Ground-state energy in 10 dimensions of matter with the Riesz repulsion 1/r¹⁴

Identical classical particles lie in 10 dimensions at mean density 1, with the pair energy v(r) = 1/r¹⁴. Bound e₀, the infimum of the energy per particle e over all periodic configurations, with any cell and any number of particles in it.

Bounds are rounded outwards (lower ones down, upper ones up). Gaps come from the printed bounds.

The potential is a mixture of Gaussians, v = ∫ exp(−τr²) dμ with dμ = τ⁶ dτ/Γ(7). Each is positive and has a positive transform, so it contributes at least the larger of 0 and [(π/τ)⁵ − 1]/2. So split v at τ = π into the narrow part s = Γ(7, πr²)/(Γ(7) r¹⁴) and the wide part w, with ŵ(k) = ∫₀^π (π/τ)⁵ exp(−π²k²/τ) dμ. Poisson summation gives
e = b + ½ Σ n s(r) + ½ Σ m ŵ(k),
where n is the mean number of partners at distance r, m ≥ 0 is the Bragg intensity at |k| > 0 (1 for each reciprocal vector of a lattice), and transforms use exp(−2πik·x). Both sums are nonnegative, as in Onsager's argument, so e₀ ≥ b = [ŵ(0) − w(0)]/2 ≈ (2.09743 − 0.59926)/2, which rounds down to 0.74908.

Crystals, with both sums taken over all shells and their tails bounded:
crystal | first two r (n) | ½ Σ n s | first two k (m) | ½ Σ m ŵ | e, at most
D₁₀⁺ | 1.414 (180), 1.581 (512) | 0.5378 | 1.414 (180), 1.581 (512) | 0.1197 | 1.4066
D₁₀ | 1.32 (180), 1.866 (3380) | 1.3041 | 1.072 (20), 1.516 (180) | 0.2357 | 2.2889
A₁₀ | 1.254 (110), 1.774 (1980) | 1.8189 | 1.075 (22), 1.442 (110) | 0.2577 | 2.8257
D₁₀* | 1.072 (20), 1.516 (180) | 3.6931 | 1.32 (180), 1.866 (3380) | 0.2041 | 4.6463
A₁₀* | 1.075 (22), 1.442 (110) | 3.94455 | 1.254 (110), 1.774 (1980) | 0.23302 | 4.9267
ℤ¹⁰ | 1 (20), 1.414 (180) | 10.0240 | 1 (20), 1.414 (180) | 0.4100 | 11.1831

The sums can't both be small. For any radial Schwartz function g, Σ n g(r) − Σ m ĝ(k) = ĝ(0) − g(0), so g ≤ s and ĝ ≥ −ŵ give Cohn and Kumar's bound e₀ ≥ b + [ĝ(0) − g(0)]/2. One shell, the same in r and k, satisfies this identity for every cubic in x = πr² times e⁻ˣ if 2x² − 21x + 42 = 0 and n = m = eˣ/((2/5)x − 1). The larger root is x = 7.812, so r = 1.5769 and n = 1162. A cubic can thus gain at most (1162/2)(0.0005732 + 0.0001608), which rounds up to 0.427. With x = πr² and y = πk², the transform takes x, x², x³ times e⁻ˣ to 5 − y, 30 − 12y + y², 210 − 126y + 21y² − y³ times e⁻ʸ. So
g = (0.333 + 0.0768x + 0.0771x² − 0.00891x³) e⁻ˣ has
ĝ = (1.1589 + 0.12066y − 0.11001y² + 0.00891y³) e⁻ʸ.
Interval arithmetic proves both inequalities for this pair, which gains 0.41295: e₀ ≥ 1.16.

Optimized polynomials, verified in the same way. Gaps are relative to the upper bound. The shells (uncertified) are the first with a weight over 0.001 in the relaxed optimum, the cheapest n, m ≥ 0 that obey Poisson's formula to that degree. No configuration need have them.
degree | r (n) | k (m) | lower bound | gap | seconds
3 | 1.577 (1162) | 1.577 (1162) | 1.175 | 16% | 0.09
7 | 1.521 (723), 2.152 (1.64×10⁴) | 1.521 (723), 2.153 (1.64×10⁴) | 1.276 | 9.3% | 0.1
11 | 1.509 (649), 2.086 (10338) | 1.509 (649), 2.086 (1.03×10⁴) | 1.299 | 7.6% | 0.1
19 | 1.505 (626), 2.062 (8640) | 1.505 (626), 2.062 (8640) | 1.306 | 7.2% | 0.2
31 | 1.504 (624), 2.06 (8464) | 1.504 (624), 2.06 (8464) | 1.3071 | 7.1% | 0.3
So 1.3071 ≤ e₀ ≤ 1.4066.

On the D₁₀⁺ crystal, the slack n (s − g)/2 or m (ŵ + ĝ)/2 of the last g is shared as 45.4% at r = 1.414, 16.7% at r = 1.581, 2.0% at r = 2, 20.8% at k = 1.414, 10.2% at k = 1.581, 1.7% at k = 2 and 3.2% farther out.

With the g of degree 31, Σ n (s − g) is at most twice the gap of 0.0995 in any configuration at least as good as the best crystal here. For r ≤ 1.2, s − g ≥ 0.04, so a particle averages at most 5.0 partners there, where an ideal gas has 16.